Five impenetrable particles of unequal masses

Point particles of masses 1, 3, 4, 3 and 4 keep that order in a hard box of length 1. H = −Σ(1/mᵢ)∂ᵢ², and ψ vanishes at every contact, so this is a billiard in a 5-simplex. Bound its ground energy E, in units of π².

Bounds are rounded outwards (lower ones down, upper ones up). Percentages come from the printed bounds.

Equal masses m are free fermions with E = 55/m, and adding mass lowers E, so 55/4 ≤ E ≤ 55.

Let s₀, …, s₅ be the gaps. Their product φ is positive, and its local energy Hφ/φ, whose minimum is a lower bound (Barta), is 2/(s₀s₁) + 2/(3s₁s₂) + 1/(2s₂s₃) + 2/(3s₃s₄) + 1/(2s₄s₅). Apply AM–GM with the weights (8, 3, 4, 4, 5)/24. The resulting monomial is least at s = (8, 11, 7, 8, 9, 5)/48, so π²E ≥ 8×24³/(5⁵·7⁷·8²⁴·9¹²·11¹¹·12⁴·16⁴·20⁵)^(1/24), or E ≥ 14.06.

Dropping the kinetic energy of every (k + 1)-th particle turns it into a wall that may stand anywhere. A block between walls costs e/length², and by Hölder the blocks together cost at least (Σ∛e)³. Unequal blocks are triangles and tetrahedra, certified by finite elements. Their e and all cube roots are rounded down.

k | frozen particles | blocks' masses and e | cost
1 | 1, 3, 5 | (3) 1/3; (3) 1/3 | (0.693 + 0.693)³ ≥ 2.662
1 | 2, 4 | (1) 1; (4) 1/4; (4) 1/4 | (1 + 0.629 + 0.629)³ ≥ 11.51
2 | 1, 4 | (3, 4) 1.450; (4) 1/4 | (1.131 + 0.629)³ ≥ 5.451
2 | 2, 5 | (1) 1; (4, 3) 1.450 | (1 + 1.131)³ ≥ 9.677
2 | 3 | (1, 3) 3.111; (3, 4) 1.450 | (1.459 + 1.131)³ ≥ 17.37
3 | 1, 5 | (3, 4, 3) 4.304 | (1.626)³ ≥ 4.298
3 | 2 | (1) 1; (4, 3, 4) 3.835 | (1 + 1.565)³ ≥ 16.87
3 | 3 | (1, 3) 3.111; (3, 4) 1.450 | (1.459 + 1.131)³ ≥ 17.37
3 | 4 | (1, 3, 4) 6.752; (4) 1/4 | (1.890 + 0.629)³ ≥ 15.98

Each particle moves in k of its k + 1 rows, so E ≥ 2.662 + 11.51 ≥ 14.17, E ≥ (5.451 + 9.677 + 17.37)/2 ≥ 16.24 and E ≥ (4.298 + 16.87 + 17.37 + 15.98)/3 ≥ 18.17. From above, try Πsᵃ, with a power a for each gap.

gap | adjacent Σ1/m | a | Σ(1/m)/(2a − 1) | mean s
s₀ | 1 | 3/2 | 1/2 | 4/22 = 0.182
s₁ | 1 + 1/3 = 4/3 | 7/4 | 8/15 | 4.5/22 = 0.205
s₂ | 1/3 + 1/4 = 7/12 | 5/4 | 7/18 | 3.5/22 = 0.159
s₃ | 1/4 + 1/3 = 7/12 | 5/4 | 7/18 | 3.5/22 = 0.159
s₄ | 1/3 + 1/4 = 7/12 | 5/4 | 7/18 | 3.5/22 = 0.159
s₅ | 1/4 | 1 | 1/4 | 3/22 = 0.136

With Σ(2a + 1) = 22 and the fourth column's sum, Dirichlet's integral gives π²E ≤ 21×20×(49/20)/4. A polynomial factor improves on it:

degree | terms | E ≤ | excess over 18.17 | time
0 | 1 | 26.07 | 43% | 5 ms
1 | 6 | 25.87 | 42% | 5 ms
2 | 21 | 23.66 | 30% | 6 ms
3 | 56 | 23.25 | 28% | 9 ms

So 18.17 ≤ E ≤ 23.25, where the lower bound is that of k = 3. The last trial state has the mean gaps (0.189, 0.210, 0.162, 0.160, 0.158, 0.121).